Saturation field of competing exchange on the triangle-decorated square-octagon lattice, J = (−1, 0.4, 0.4, 1)

Spins 1/2 sit on the infinite square-octagon lattice with an extra site joined to both ends of every bond. Its 2D cell has ten sites (A1 to A4, B1 to B4, C1, C2), and A4(0,−1) is A4 shifted by (0,−1) cells. Each cell's 18 bonds form four symmetry classes:
class 1, J₁ = −1: A1–A2, A1–A3, A2–A4, A3–A4 (original bonds, making squares)
class 2, J₂ = 0.4: A1–B1, A1–B4, A2–B1, A2–B3, A3–B2, A3–B4, A4–B2, A4–B3 (making octagons)
class 3, J₃ = 0.4: A1–A4(0,−1), A2–A3(−1,0) (original bonds, making dimers)
class 4, J₄ = 1: A1–C1, A2–C2, A3–C2(1,0), A4–C1(0,1) (making three-site paths)
H = Σ J Sᵢ·Sⱼ − h Σ Sᶻᵢ counts each bond once, with ħ = 1. Bound h*, the least h at which the fully polarized state is a ground state.

Bounds are rounded outwards (lower ones down, upper ones up). Gaps come from the printed bounds.

Let p₁, p₂, p₃, p₄ average the singlet projector Π = 1/4 − S·S by class, and n average ν = 1/2 − Sᶻ. A cell's energy exceeds the polarized state's by 4p₁ − 3.2 p₂ − 0.8 p₃ − 4p₄ + 10hn. Since 0 ≤ Πᵢⱼ ≤ νᵢ + νⱼ, and the antiferromagnetic couplings sum to 2.2 at A1, 0.8 at B1 and 2 at C1, h* ≤ 2.2.

Give a magnon, or one flipped spin, the amplitudes u = −3, −3, −3, −3, 1, 1, 1, 1, 4, 4 on A1, A2, A3, A4, B1, B2, B3, B4, C1, C2 in every cell. A bond's Π is then (Δu)²/2, and by class Σ(Δu)² is 0, 8 × 4² = 128, 0 and 4 × 7² = 196. So h* ≥ (0.4 × 128 + 196)/(2 × 72) = 103/60 > 1.716.

This optimized state lies below the polarized one for h under its entry, by interval arithmetic.
state | h* ≥
one magnon, with Bloch phases (0°, 0°) per cell | 1.717
A search for compact bound states of two, three or four magnons found none that beats one magnon.

Spread the coefficients of 4p₁ − 3.2 p₂ − 0.8 p₃ − 4p₄ + 10hn over a cluster to make an operator W, perhaps with added terms whose weights cancel over equivalent places. If W ≥ 0, then summing its symmetry copies shows that no state lies below the polarized one, so h* ≤ h. Here is one of 12 clusters tried with tuned weights, the best trade-off of bound and simplicity in its size range:
I, a triangle with four of its eight neighbours: A1, C1, A4(0,−1), B1, A2, B2(0,−1), A3(0,−1)
The table has the best h at which a search by Newton's method certified each, to 0.001, with the number of free weights in brackets.
cluster | sites | equal weights | tuned weights | added pair terms | added three-site terms | gap relative to 1.717 | seconds
I | 7 | 1.949 | 1.718 (2) | 1.718 (4) | 1.718 (5) | 0.058% | 0.7

At h = 1.72, number the sites of I from 1 to 7 and share out these weights evenly:
Π, class 1, total 4: 4 over 1–5, 3–7
Π, class 2, total −3.2: −0.5 over 1–4, 3–6; −2.7 over 4–5, 6–7
Π, class 3, total −0.8: −0.8 over 1–3
Π, class 4, total −4: −4 over 1–2, 2–3
ν, A sites, total 6.88: 5.1 over 1, 3; 1.78 over 5, 7
ν, B sites, total 6.88: 6.88 over 4, 6
ν, C sites, total 3.44: 3.44 over 2
With 1 to 6 flipped spins, W's lowest levels are 0.0028, 0.37, 0.95, 2.4, 6.8, 11, and no other sector of flipped spins goes below the least of them. Interval Cholesky factorization proves W ≥ 0.0028 outside the polarized state, where it vanishes, so h* ≤ 1.72. The table's 1.718 comes from a separate certificate at that h, with the weights tuned to seven decimals.

The best upper bound is the table's entry for I with tuned weights, whose certificate isn't printed. So 1.717 ≤ h* ≤ 1.718. The two sides are only 0.001 apart.